Temple and Schur bounds for Cr₄Cu as a 5-site fragment of the face-centred cubic lattice

Sites 1, 2, 3, 5 are Cr³⁺ (s = 3/2); site 4 is Cu²⁺ (s = 1/2). H = Σ J Sᵢ·Sⱼ over 5 bonds (model values, cm⁻¹):
J = 10 on 1–3, 1–4, 3–4, 4–5
J = 9 on 2–4
Bound E(S), the lowest energy of total spin S, and find the ground state's spin.

Bounds are rounded outwards (lower ones down, upper ones up), and the squared elements w and the terms of Schur's sum are rounded up. Errors and differences come from the printed numbers.

With S(…) summing spins, H is H₀ = 10 S₁·S₃ + 10 S(1,2,3,5)·S₄ plus V = −S₂·S₄. If S(1,3), S(1,3,5) and S(1,2,3,5) have spins a, b and c, H₀ has Kambe's levels ε = 5 a(a+1) − 5 c(c+1) + 5 S(S+1) − 41.25. Also −S₂·S₄ ≥ −(3/2)×(1/2) = −0.75.

By Weyl, a sector's nth level is at least its nth ε − 0.75; ρ is this bound for n = 2. Its first Kambe state has ⟨H⟩ = η ≥ E, where each bond of V adds J × projection factors × the dot product of the groups it joins. V's squared elements w to other states follow from 6j symbols, and only nonzero ones are listed. Temple gives E ≥ η − Σw/(ρ − η) if η < ρ. The Schur complement gives E ≥ L if L < ρ and Σ w/(ε − 0.75 − L) ≤ η − L.

S = 5/2, 21 multiplets: (a, b, c) = (0, 3/2, 3) at ε = −57.5, (1, 3/2, 3) at −47.5, (1, 5/2, 3) at −47.5, (0, 3/2, 2) at −27.5, …
  η = −57.5 − 1×(1/2)×(−2) = −56.5, and ρ = −48.25.
  To (0, 3/2, 2) at −27.5: w = 7/16 = 0.4375
  Temple: E ≥ −56.5 − 0.4375/8.25 ≥ −56.5531.
  Schur: L = −56.51548 works, as 0.4375/28.26548 ≤ 0.015479 ≤ 0.01548.

S = 3/2, 20 multiplets: (a, b, c) = (0, 3/2, 2) at ε = −52.5, (1, 1/2, 2) at −42.5, (1, 3/2, 2) at −42.5, (1, 5/2, 2) at −42.5, …
  η = −52.5 − 1×(1/2)×(−3/2) = −51.75, and ρ = −43.25.
  To (0, 3/2, 1) at −32.5: w = 3/4 = 0.75
  Temple: E ≥ −51.75 − 0.75/8.5 ≥ −51.8383.
  Schur: L = −51.7905 works, as 0.75/18.5405 ≤ 0.04046 ≤ 0.0405.

S = 7/2, 16 multiplets: (a, b, c) = (1, 5/2, 4) at ε = −52.5, (2, 5/2, 4) at −32.5, (2, 7/2, 4) at −32.5, (0, 3/2, 3) at −22.5, …
  η = −52.5 − 1×(3/8)×(−5/2) = −51.5625, and ρ = −33.25.
  To (1, 5/2, 3) at −12.5: w = 135/256 < 0.5274
  Temple: E ≥ −51.5625 − 0.5274/18.3125 ≥ −51.5913.
  Schur: L = −51.5763 works, as 0.5274/38.3263 ≤ 0.01377 ≤ 0.0138.

Diagonalization certifies −56.5153427 ≤ E(5/2) ≤ −56.5153426. Errors from that upper end, relative to η − E ≈ −56.5 + 56.5153426 = 0.0153426, with Schur and Ritz keeping the lowest Kambe states exactly:
  Weyl: ≥ −58.25 (11306%)
  Temple: ≥ −56.5531 (246%)
  1 to 3 states: ≥ −56.51548 (0.90%), ≤ −56.5 (100%)
  7 states: ≥ −56.5153427 (<0.01%), ≤ −56.5153426 (<0.01%)

For other spins Weyl gives E(1/2) ≥ −48.25 from (0, 3/2, 1), E(9/2) ≥ −38.25 from (2, 7/2, 5), E(11/2) ≥ −13.25 from (3, 9/2, 6), and no less for the rest. So S = 5/2 is lowest, by between −51.7905 + 56.5153426 = 4.7248426 and −51.75 + 56.5153427 = 4.7653427 cm⁻¹.